Bottom of the lowest band, from local energies, in a tetragonal lattice with space group P4

A particle in the infinite continuum has H = −∇² + V, where

V = 0.8 C₁ + 0.5 C₂ − 0.3 C₃
C₁ = cos z
C₂ = cos x sin z + cos y sin z
C₃ = cos(2x + y) + cos(x − 2y)

The coordinates are the phases bᵢ·r of the cell's reciprocal basis, so ∇² = ∂x² + ∂y² + 1.5∂z², with energies in units of ħ²b₁²/2m. Reciprocal vectors G = (h, j, l) have integer entries, and |G|² = h² + j² + 1.5l². Bound the least energy E₀, which is measured from V's mean.

Bounds are rounded outwards (lower ones down, upper ones up). Percentages come from the printed numbers.

Term by term V ≥ −(0.8×1 + 0.5×2 + 0.3×2) = −2.4, and subdividing the cell proves V ≥ v = −1.89. To improve on E₀ ≥ −1.89, write H = (∇ + ∇S)†·(∇ + ∇S) + ε, with S real and periodic. Here ε = V + ∇²S − |∇S|² is the local energy of exp(−S). The first term is nonnegative and annihilates exp(−S), so min ε ≤ E₀ ≤ max ε (Barta).

Build S from C₁, C₂ and C₃. Each symmetrized wave C below has −∇²C = tC, so its coefficient in ∇Cᵢ·∇Cⱼ is that in CᵢCⱼ times (tᵢ + tⱼ − t)/2.

wave | t | size at most
C₁ | 1.5 | 1
C₂ | 2.5 | 2
C₃ | 5 | 2
C₄ = cos x cos y | 2 | 1
C₅ = cos x cos y sin z | 3.5 | 1
C₆ = cos 2x + cos 2y | 4 | 2
C₇ = cos 2x sin z + cos 2y sin z | 5.5 | 2
C₈ = cos 2z | 6 | 1
C₉ = cos(2x + y) cos z + cos(x − 2y) cos z | 6.5 | 2
C₁₀ = cos x sin 2z + cos y sin 2z | 7 | 2
C₁₁ = cos x cos y cos 2z | 8 | 1
C₁₂ = cos 2x cos 2y sin z | 9.5 | 1
C₁₃ = cos(3x − y) + cos(x + 3y) | 10 | 2
C₁₄ = cos 2x cos 2z + cos 2y cos 2z | 10 | 2
C₁₅ = cos(3x + y) sin z + cos(x − 3y) sin z | 11.5 | 2
C₁₆ = cos(4x + 2y) + cos(2x − 4y) | 20 | 2

C₁² = 1/2 + (1/2) C₈, so |∇C₁|² = 3/4 − (3/4) C₈
C₁C₂ = (1/2) C₁₀, so ∇C₁·∇C₂ = −(3/4) C₁₀
C₁C₃ = C₉, so ∇C₁·∇C₃ = 0
C₂² = 1/2 + C₄ + (1/4) C₆ − (1/2) C₈ − C₁₁ − (1/4) C₁₄, so |∇C₂|² = 5/4 + (3/2) C₄ + (1/8) C₆ + (1/4) C₈ + (3/2) C₁₁ + (5/8) C₁₄
C₂C₃ = C₅ + (1/2) C₇ + C₁₂ + (1/2) C₁₅, so ∇C₂·∇C₃ = 2 C₅ + (1/2) C₇ − C₁₂ − C₁₅
C₃² = 1 + C₁₃ + (1/2) C₁₆, so |∇C₃|² = 5 − (5/2) C₁₆

For S = s₁C₁ + s₂C₂ + s₃C₃, ε has mean −0.75 s₁² − 1.25 s₂² − 5 s₃², and its terms include C₁ times 0.8 − 1.5 s₁, C₂ times 0.5 − 2.5 s₂ and C₃ times −0.3 − 5 s₃.

The coefficients 8/15, 0.2 and −0.06 would make ∇²S cancel V. Tuned for a term-by-term estimate, S = 0.3 C₁ + 0.2 C₂ − 0.06 C₃ gives
ε = −0.1355 + 0.35 C₁ − 0.06 C₄ + 0.048 C₅ − 0.005 C₆ + 0.012 C₇ + 0.0575 C₈ + 0.09 C₁₀ − 0.06 C₁₁ − 0.024 C₁₂ − 0.025 C₁₄ − 0.024 C₁₅ + 0.009 C₁₆.
The waves add up to at most 0.9295 in size, so E₀ ≥ −1.065.

Tuned for the true minimum, S = 0.35 C₁ + 0.16 C₂ − 0.06 C₃ gives
ε = −0.141875 + 0.275 C₁ + 0.1 C₂ − 0.0384 C₄ + 0.0384 C₅ − 0.0032 C₆ + 0.0096 C₇ + 0.085475 C₈ + 0.084 C₁₀ − 0.0384 C₁₁ − 0.0192 C₁₂ − 0.016 C₁₄ − 0.0192 C₁₅ + 0.009 C₁₆.
At (0, 0, π), ε ≈ −0.429, and subdivision proves −0.465 ≤ ε ≤ 0.34 everywhere.

Since min ε is concave in S, it can be maximized numerically, and then proved by subdivision. The listed waves join S in order of their terms' sizes in the last ε above. The shortfall is measured from the upper end of −0.2537 ≤ E₀ ≤ −0.2536, which Ritz's method and a Schur complement give in 433 fully symmetric functions (the ground state is positive, so it has that symmetry).

waves in S | rounded coefficients of C₁, C₂, C₃ | E₀ ≥ | relative shortfall | time
C₁, C₂ and C₃ | 0.35, 0.16, −0.059 | −0.454 | 79% | 86 ms
+ C₈, C₁₀ | 0.44, 0.18, −0.060 | −0.374 | 47% | 0.2 s
+ C₄, C₅, C₁₁ | 0.44, 0.18, −0.058 | −0.342 | 35% | 0.4 s
+ C₆, C₇, C₉, C₁₂, C₁₃, C₁₄, C₁₅, C₁₆ | 0.45, 0.19, −0.059 | −0.292 | 15% | 4.0 s
+ 16 more from the previous row's ε | 0.48, 0.19, −0.059 | −0.271 | 6.9% | 1.1 s

Second-order perturbation theory gives −0.8²×(1/2)/1.5 − 0.5²×(1/2)/2.5 − 0.3²×1/5 ≈ −0.2813, which is provably too low, by about 11% of |E₀|.

Scale V by λ, and compare the first row's bound and relative shortfall with those of the Schur complement on the 12 functions of least t, which lowers λV among the rest to a floor proved afresh for each λ. Barta's bounds use the unrounded coefficients.

λ | E₀ at most | floor of λV | rounded coefficients in S | Barta | Schur
0.25 | −0.0174470 | −0.471 | 0.12, 0.048, −0.015 | −0.0406 (133%) | −0.0174498 (0.016%)
1 | −0.2536 | −1.89 | 0.35, 0.16, −0.059 | −0.454 (79%) | −0.2562 (1.0%)
4 | −2.59 | −7.53 | 0.75, 0.43, −0.21 | −3.48 (34%) | −3.72 (44%)
16 | −19.1 | −30.1 | 1.5, 0.93, −0.53 | −20.4 (6.8%) | −29.7 (55%)

Barta's bound is the higher only at λ = 4 and 16.